The lowest band of an electron near a hard edge in a reversing magnetic field

H = −∂²/∂x² + (−i∂/∂y − A(x))² acts in the continuum half-plane, with ψ = 0 at x = 0. The field B = A′ is 0 for 0 < x < 2, −2 for 2 < x < 2.5 and 1 for x > 2.5, and A(0) = 0. Enclose E, the bottom of the spectrum.

Bounds are rounded outwards (lower ones down, upper ones up), and the least values of G and the parabolas' minima are rounded down. Gaps come from the printed numbers.

Here A = 0, −2x + 4 and x − 3.5 in turn. For ψ = e^(iky)f(x), the potential for f is (A − k)², with lowest level E(k). The commutator of the two velocities gives H ≥ −B ≥ −1. Keeping some kinetic energy, H ≥ −0.8775∂²/∂x² + 0.35B, a potential with steps 0, −0.7 and 0.35 whose spectrum starts above 0.273.

From above, take f = 5x − x² on 0 < x < 5, and 0 elsewhere.
x | ∫f² | ∫f′² | ∫Af² | ∫A²f²
0 to 2 | 496/15 | 62/3 | 0 | 0
2 to 2.5 | 1141/60 | 1/6 | −9251/960 | 21701/3360
2.5 to 5 | 625/12 | 125/6 | −4375/384 | 23125/1344
The best k is ⟨A⟩ ≈ −0.2019, with energy 0.4000 + 0.2272 − 0.0408, so E ≤ 0.587.

At k = −0.2, for any continuous F, expanding ∫(f′ + Ff)² ≥ 0 bounds E(k) by the least of G = F′ − F² + (A + 0.2)².
x | F | G | least
0 to 0.25 | −2 + 4.24x | 0.28 + 16.96x − 17.9776x² | 0.280
0.25 to 0.5 | −1.23 + 1.16x | −0.3129 + 2.8536x − 1.3456x² | 0.316
0.5 to 0.75 | −0.99 + 0.68x | −0.2601 + 1.3464x − 0.4624x² | 0.297
0.75 to 1 | −0.84 + 0.48x | −0.1856 + 0.8064x − 0.2304x² | 0.289
1 to 1.25 | −0.76 + 0.4x | −0.1376 + 0.608x − 0.16x² | 0.310
1.25 to 1.5 | −0.66 + 0.32x | −0.0756 + 0.4224x − 0.1024x² | 0.292
1.5 to 1.75 | −0.6 + 0.28x | −0.04 + 0.336x − 0.0784x² | 0.287
1.75 to 2 | −0.6 + 0.28x | −0.04 + 0.336x − 0.0784x² | 0.307
2 to 2.25 | −0.68 + 0.32x | 17.4976 − 16.3648x + 3.8976x² | 0.319
2.25 to 2.5 | −0.41 + 0.2x | 17.6719 − 16.636x + 3.96x² | 0.288
2.5 to 2.75 | 0.09 | 10.8819 − 6.6x + x² | 0.294
2.75 to 3 | −0.57 + 0.24x | 10.8051 − 6.3264x + 0.9424x² | 0.307
3 to 3.25 | −0.93 + 0.36x | 10.3851 − 5.9304x + 0.8704x² | 0.304
3.25 to 3.5 | −0.93 + 0.36x | 10.3851 − 5.9304x + 0.8704x² | 0.283
3.5 to 3.75 | −0.93 + 0.36x | 10.3851 − 5.9304x + 0.8704x² | 0.291
3.75 to 4 | −0.63 + 0.28x | 10.7731 − 6.2472x + 0.9216x² | 0.306
above 4 | −3.51 + x | −0.4301 + 0.42x | 1.249
So E(−0.2) ≥ 0.280, against an uncertified estimate of 0.537.

Outside −3.5 ≤ k ≤ 2.5, |A − k| ≥ 2.5 for 0 ≤ x ≤ 2.5. Any zero of A − k then has 2.5 magnetic lengths of uniform field on each side. Cut out with Neumann ends, that oscillator starts above 0.98|B|, and the potential is higher everywhere else, so E(k) ≥ 0.98. In between, E(k) − k² is a minimum of functions linear in k, so it's concave and lies above its chords. Fine step potentials bound E(k) at each node:
k | E(k) ≥ | parabola below E back to the last node (rounded) | its minimum
−3.5 | 10.056 | – | –
−0.7 | 0.734 | k² + 0.8707k + 0.8535 | 0.734 at −0.7
−0.2 | 0.537 | k² + 0.5060k + 0.5982 | 0.534 at −0.25
0 | 0.570 | k² + 0.3650k + 0.5700 | 0.536 at −0.18
0.4 | 0.778 | k² + 0.1200k + 0.5700 | 0.570 at 0
1.2 | 0.994 | k² − 1.3300k + 1.1500 | 0.707 at 0.67
2.5 | 0.999 | k² − 3.6962k + 3.9894 | 0.573 at 1.85
The weakest stretch, −0.7 to −0.2, gives E ≥ 0.534.

Finite elements at k = −0.209 give E ≤ 0.537124. Adding nodes where the bound is weakest, with each E(k) bounded to five places:
nodes | weakest k | lower | gap/max abs(B) | seconds
2 | 0.25 | −4.1 | 2.3 | 0.5
4 | 0.42 | 0.39 | 0.074 | 0.9
7 | −0.25 | 0.5343 | 0.0014 | 1
10 | −0.21 | 0.537054 | 3.5e-5 | 2
With 10 nodes, the parabolas stay above the unrounded upper bound outside [−0.22, −0.2], so any minimizing k lies there.

At k = −0.209, ⟨x⟩ ≈ 2.44, ⟨(A − k)²⟩ ≈ 0.185 and E″ ≈ 1.6, and the regions hold 0.3415, 0.1911 and 0.4674 of the state (uncertified). The band dips at least 0.462 below the bulk Landau level 1.